The spinless Salpeter equation for a particle of mass 5 in a potential that changes its power

In the continuum in three dimensions (ħ = c = 1), H = √(p² + 25) + V(r), with V = 4√(1 + r⁴). Bound the lowest level E for ℓ = 0, 1 and 2. Gaps are relative to the kinetic energy, without the rest mass.

Bounds are rounded outwards (lower ones down, upper ones up). Gaps and other percentages come from the printed numbers.

Two local substitutes for the root give lower bounds. One is Herbst's inequality, which in the sector ℓ is |p| ≥ C/r with C = 2Γ(ℓ/2 + 1)²/Γ(ℓ/2 + ½)². It's applied after √(p² + 25) ≥ s|p| + 5√(1 − s²) for any s in [0, 1]. The other uses that the square root is operator monotone: for any φ(r), 25 + p² ≥ M = 25 + φ′ + (2ℓ + 2)φ/r − φ², so H ≥ V + √M if M ≥ 0. From above, the root lies below each tangent (25 + p² + μ²)/(2μ), which gives a Schrödinger operator, and Ritz's method can take it exactly in momentum space. All bounds are proved in interval arithmetic. Brackets show the gap to the best bound on the other side.

For ℓ = 0, where the kinetic energy is about 0.622 (uncertified):
- With C = 2/π and s = 0.27, V + 0.27C/r ≥ 4.462, with its minimum at r ≈ 0.47, and the mass adds about 4.8143, so E ≥ 9.276 (106%).
- φ = 16r/(4 + r²) gives M = 25 + 48/(4 + r²) − 288r²/(4 + r²)² and E ≥ 9.778 (25%), tightest at r ≈ 0.60.
- φ = 28r/(4 + r²) − 1.93r/√(0.25 + r²) gives M = 25 − 5.79/√(0.25 + r²) − 3.7249r²/(0.25 + r²) + 84/(4 + r²) + 1.93r²/(0.25 + r²)^(3/2) + 108.08r²/((4 + r²)√(0.25 + r²)) − 840r²/(4 + r²)² and E ≥ 9.865 (11%), tightest at r ≈ 0 and 0.67.
- The best φ solves a Klein–Gordon problem: a validated node count shows 25 + p² ≥ max(9.9322 − V, 0)², so E ≥ 9.9322 (0.64%).
- The nonrelativistic tangent μ = 5 adds 5 to the level of p²/10 + V, at most 4.99170, so E ≤ 9.9917 (9.6%).
- The tangent μ = 5.63 adds about 5.03525 to the level of p²/11.26 + V, at most 4.91862, so E ≤ 9.9539 (3.5%).
- The radial function e^(−3r) has ⟨V⟩ ≈ 4.41162 and ⟨p²⟩ = 9, so Jensen's inequality would put its kinetic term below 5.83096. Its momentum density, ∝ p²/(p² + 9)⁴, gives about 5.75253, so E ≤ 10.1642 (37%).
- Polynomials of 4, 6 and 8 terms times e^(−10r) give E ≤ 10.04931, 9.93667 and 9.93618 (2.0 s).
So 9.9322 ≤ E ≤ 9.93618, a gap of 0.64%. The last Ritz step gained 12% of that.

For ℓ = 1, where the kinetic energy is about 1.12 (uncertified):
- With C = π/2 and s = 0.45, V + 0.45C/r ≥ 5.425, with its minimum at r ≈ 0.62, and the mass adds about 4.465, so E ≥ 9.89 (71%).
- φ = 20r/(4 + r²) gives M = 25 + 100/(4 + r²) − 440r²/(4 + r²)² and E ≥ 10.50 (16%), tightest at r ≈ 0.71.
- φ = 32r/(4 + r²) − 2.15r/√(0.25 + r²) gives M = 25 − 10.75/√(0.25 + r²) − 4.6225r²/(0.25 + r²) + 160/(4 + r²) + 2.15r²/(0.25 + r²)^(3/2) + 137.6r²/((4 + r²)√(0.25 + r²)) − 1088r²/(4 + r²)² and E ≥ 10.590 (8.4%), tightest at r ≈ 0 and 0.76.
- The best φ gives E ≥ 10.6775 (0.56%).
- The nonrelativistic tangent μ = 5 adds 5 to the level of p²/10 + V, at most 5.83320, so E ≤ 10.8332 (14%).
- The tangent μ = 6.1 adds about 5.09918 to the level of p²/12.2 + V, at most 5.61431, so E ≤ 10.7135 (3.2%).
- The radial function r e^(−3.9r) has ⟨V⟩ ≈ 4.67795 and ⟨p²⟩ = 15.21, so Jensen's inequality would put its kinetic term below 6.34114. Its momentum density, ∝ p⁴/(p² + 15.21)⁶, gives about 6.24753, so E ≤ 10.9255 (22%).
- Polynomials of 4, 6 and 8 terms times r e^(−8r) give E ≤ 10.69461, 10.68442 and 10.68372 (2.2 s).
So 10.6775 ≤ E ≤ 10.68372, a gap of 0.56%. The last Ritz step gained 11% of that.

For ℓ = 2, where the kinetic energy is about 1.65 (uncertified):
- With C = 8/π and s = 0.57, V + 0.57C/r ≥ 6.52, with its minimum at r ≈ 0.73, and the mass adds about 4.108, so E ≥ 10.62 (51%).
- φ = 24r/(4 + r²) gives M = 25 + 168/(4 + r²) − 624r²/(4 + r²)² and E ≥ 11.28 (11%), tightest at r ≈ 0.81.
- φ = 34.7r/(4 + r²) − 2.25r/√(0.25 + r²) gives M = 25 − 15.75/√(0.25 + r²) − 5.0625r²/(0.25 + r²) + 242.9/(4 + r²) + 2.25r²/(0.25 + r²)^(3/2) + 156.15r²/((4 + r²)√(0.25 + r²)) − 1273.49r²/(4 + r²)² and E ≥ 11.35 (7.3%), tightest at r ≈ 0 and 0.80.
- The best φ gives E ≥ 11.4622 (0.45%).
- The nonrelativistic tangent μ = 5 adds 5 to the level of p²/10 + V, at most 6.76193, so E ≤ 11.7620 (18%).
- The tangent μ = 6.7 adds about 5.21567 to the level of p²/13.4 + V, at most 6.29411, so E ≤ 11.5098 (2.9%).
- The radial function r² e^(−4.8r) has ⟨V⟩ ≈ 4.89116 and ⟨p²⟩ = 23.04, so Jensen's inequality would put its kinetic term below 6.93109. Its momentum density, ∝ p⁶/(p² + 23.04)⁸, gives about 6.81821, so E ≤ 11.7094 (15%).
- Polynomials of 4, 6 and 8 terms times r² e^(−10r) give E ≤ 11.4853, 11.4709 and 11.4697 (2.2 s).
So 11.4622 ≤ E ≤ 11.4697, a gap of 0.45%. The last Ritz step gained 16% of that.

The step from ℓ = 0 to ℓ = 1 is therefore between 0.741 and 0.752.